A Delsarte–Yudin test of the vectors with 3 nonzero entries ±1 in 4 dimensions as a ground state of 1/r⁴ on S³

N = 32 classical particles lie on the unit sphere in ℝ⁴, and r is the chord between two. The energy E sums 1/r⁴ over all 496 pairs, and E₀ is its minimum. The candidate is the vectors in ℝ⁴ with 3 entries ±1 and any others 0, normalized.

Bounds are rounded outwards (lower ones down, upper ones up). Unlike other decimals, differences from a bound (also as percentages) use its printed value.

A vector that shares j nonzero positions with a given one, i of them with the opposite sign, can be chosen in C(3, j) C(j, i) C(1, 3 − j) 2^(3 − j) ways, and the inner product is (j − 2i)/3.

With t = x·y = 1 − r²/2, a pair has f(t) = 1/(2 − 2t)². The zonal polynomials of S³ are P₁ = t, P₂ = (4t² − 1)/3, P₃ = 2t³ − t, P₄ = (16t⁴ − 12t² + 1)/5, P₅ = (16t⁵ − 16t³ + 3t)/3, P₆ = (64t⁶ − 80t⁴ + 24t² − 1)/7, P₇ = 16t⁷ − 24t⁵ + 10t³ − t, … Decimals are calculated from unrounded values, and then rounded.
t | partners n | f | P₂ | P₃ | P₄ | P₅
−1 | 1 | 1/16 | 1 | −1 | 1 | −1
−2/3 | 6 | 9/100 | 7/27 | 2/27 | −19/81 | 154/729
−1/3 | 3 | 9/64 | −5/27 | 7/27 | −11/405 | −115/729
0 | 12 | 1/4 | −1/3 | 0 | 1/5 | 0
1/3 | 3 | 9/16 | −5/27 | −7/27 | −11/405 | 115/729
2/3 | 6 | 9/4 | 7/27 | −2/27 | −19/81 | −154/729
So E/N = ½ Σ n f = 30739/3200. The candidate's structure factors S_k = 1 + Σ n P_k are S₁ = 0, S₂ = 0, S₃ = 0, S₄ = 64/45, S₅ = 0, S₆ = 32/567, S₇ = 0, so it's a 3-design. Any configuration's S_k are sums of squares, and for h = Σ c_k P_k,
2E/N = 32c₀ − h(1) + Σ n (f − h) + Σ_(k≥1) c_k S_k.
A bound needs h ≤ f and c₁, c₂, … ≥ 0.

In an ideal 6-design, the 31 partners would have Σt = −1, Σt² = 7, Σt³ = −1, Σt⁴ = 3, Σt⁵ = −1, Σt⁶ = 3/2. Radau quadrature puts them at −1 and the roots of 24t³ + 6t² − 9t − 1, that is at −1, −0.7004, −0.1068, 0.5572, with weights 0.4, 6.76, 13.77, 10.06. Let h touch f nearby. The divided differences of f at −1, −5/7, −5/7, −1/7, −1/7, 4/7, 4/7 start, order by order, with 1/16, 91/1152, 245/3456, 20923/221184, 98441/884736, 386561/884736, 1.4332.
Newton's products expand as
t + 1 = 1 + P₁
(t + 1)(t + 5/7) = 27/28 + (12/7) P₁ + (3/4) P₂
(t + 1)(t + 5/7)² = 219/196 + (239/98) P₁ + (51/28) P₂ + (1/2) P₃
(t + 1)(t + 5/7)²(t + 1/7) = 2111/2744 + (711/343) P₁ + (255/112) P₂ + (9/7) P₃ + (5/16) P₄
(t + 1)(t + 5/7)²(t + 1/7)² = 12065/19208 + (70085/38416) P₁ + (12963/5488) P₂ + (179/98) P₃ + (95/112) P₄ + (3/16) P₅
(t + 1)(t + 5/7)²(t + 1/7)²(t − 4/7) = 104515/1075648 + (100299/268912) P₁ + (108099/153664) P₂ + (597/686) P₃ + (2305/3136) P₄ + (45/112) P₅ + (7/64) P₆
So h = 0.81484 + 1.9935 P₁ + 2.519 P₂ + 2.2357 P₃ + 1.4588 P₄ + 0.65776 P₅ + 0.15676 P₆. The slack f − h = (117649/7962624)(t + 1)(t + 5/7)²(t + 1/7)²(t − 4/7)²(109 − 97t)/(1 − t)² is nonnegative on [−1, 1). Hence E₀/N ≥ (32c₀ − h(1))/2 ≈ (32 × 0.81484 − 22663/2304)/2, and
8.11 ≤ E₀/N ≤ 9.61.

These bounds differ by 1.50, which is 16% of the upper bound. Of the slack, 0.1% comes from t = −2/3, 0.3% from t = −1/3, 2.2% from t = 0, 4.8% from t = 1/3, 22.5% from t = 2/3, 69.8% from S₄ and 0.3% from S₆. The candidate is not a ground state: numerical descent reaches a verified E/N ≤ 8.29, which is below the candidate's E/N by 1.32, or 88% of the gap. So 8.11 ≤ E₀/N ≤ 8.29.

Lower degrees give 3.6 (degree 1, contacts at −0.032), 5.0 (degree 2, contacts at −1, 0.2), 6.8 (degree 3, contacts at −0.53, 0.419), 7.6 (degree 4, contacts at −1, −0.333, 0.5) and 8.0 (degree 5, contacts at −0.752, −0.134, 0.553).